Casimir inequalities for a spin-½ Heisenberg branched chain with four sites and one pendant spin per cell

Each cell n ∈ ℤ has spins aₙ, bₙ, cₙ and dₙ of length ½ (ħ = 1), and

H = Σₙ [aₙ·bₙ + aₙ·aₙ₊₁ + bₙ·cₙ + 2 cₙ·dₙ].

Bound the ground-state energy per cell, e, in exact rationals by adding angular momenta.

Bounds and percentage ranges are rounded outwards (lower ends down, upper ends up). The gap and percentages come from the printed bounds.

Averaged over n, let x = ⟨aₙ·bₙ⟩, y = ⟨aₙ·aₙ₊₁⟩, z = ⟨bₙ·cₙ⟩ and u = ⟨cₙ·dₙ⟩, so that e = x + y + z + 2u. A block here is two groups of spins, with one coupling inside each and one between them. The pairs in a group of total length A add up to [A(A + 1) − Σs(s + 1)]/2, and groups of lengths A ≥ B have a scalar product in [−B(A + 1), AB]. A block's lowest level is a linear inequality on the means, and a linear program combines these.

Single bonds give x ≥ −3/4, y ≥ −3/4, z ≥ −3/4 and u ≥ −3/4, so e ≥ −3/4 − 3/4 − 3/4 − 3/2 = −15/4 = −3.75.

Blocks of three spins:
- a₁·(b₁ + a₂) ≥ −½×(1 + 1), so x + y ≥ −1 (the last optimum had −3/2).
- c₁·(b₁ + d₁) ≥ −½×(1 + 1), so z + u ≥ −1 (was −3/2).
Then e = (x + y) + (z + u) + u ≥ −1 − 1 − 3/4 = −11/4 = −2.75. An optimal point is x = −1/2, y = −1/2, z = −1/4, u = −3/4. Such blocks of four, five or six gain nothing in x, y, z and u alone.

All two-group blocks of up to six among nine consecutive spins (ordered a₁, b₁, c₁, d₁, a₂, …), with 26 unknowns, stay at −11/4.

From above, take products of blocks in which two groups at full length are coupled to their least total spin. The projection theorem gives the moments, and a bond between blocks has their product. Periods of 1 and 2 cells were searched.
- Single spins, repeated every two cells: point a₁, c₁, b₂, d₂ up and b₁, d₁, a₂, c₂ down. Then x = −1/4, y = −1/4, z = −1/4 and u = −1/4, so e ≤ −5/4 = −1.25.
- Pairs, repeated every cell: couple a₁ with b₁ to a singlet, so that ⟨a₁·b₁⟩ = −3/4; likewise c₁ with d₁. Then x = −3/4, y = 0, z = 0 and u = −3/4, so e ≤ −9/4 = −2.25.
- Up to five spins: nothing lower was found.

Numerically, locally translation-invariant density matrices on 11 spins certify e ≥ −2.462 (1 s for the best cluster tried), and a matrix-product state of bond dimension 32 certifies e ≤ −2.439 (0.9 s). The gap between the rational bounds −11/4 and −9/4 is 0.500, about 21% of |e| ≈ 2.439. By the numerical bounds, the rational lower bound's own error is 57 to 63% of that gap.

The matrix-product state has x = −0.601, y = −0.234, z = −0.171 and u = −0.716 (uncertified). Its excess over −11/4 is the sum of each inequality's slack times its multiplier:

inequality | slack | multiplier | product
x + y ≥ −1 | 0.165 | 1 | 0.165
z + u ≥ −1 | 0.113 | 1 | 0.113
u ≥ −3/4 | 0.034 | 1 | 0.034

These products, from the rounded means, add up to 0.312.

With coupling J on the u bonds, e = x + y + z + Ju. Other blocks then matter too:
- a₂·(a₁ + a₃) ≥ −½×(1 + 1), so y ≥ −1/2.
- b₁·(a₁ + c₁) ≥ −½×(1 + 1), so x + z ≥ −1.
- a₂·(a₁ + b₂ + a₃) ≥ −½×(3/2 + 1), so x + 2y ≥ −5/4.

J | optimal x, y, z, u | e ≥
0 to 1/2 | −1/4, −1/2, −3/4, −1/4 | −3/2 − (1/4)J
1/2 to 4 | −3/4, −1/4, −1/4, −3/4 | −5/4 − (3/4)J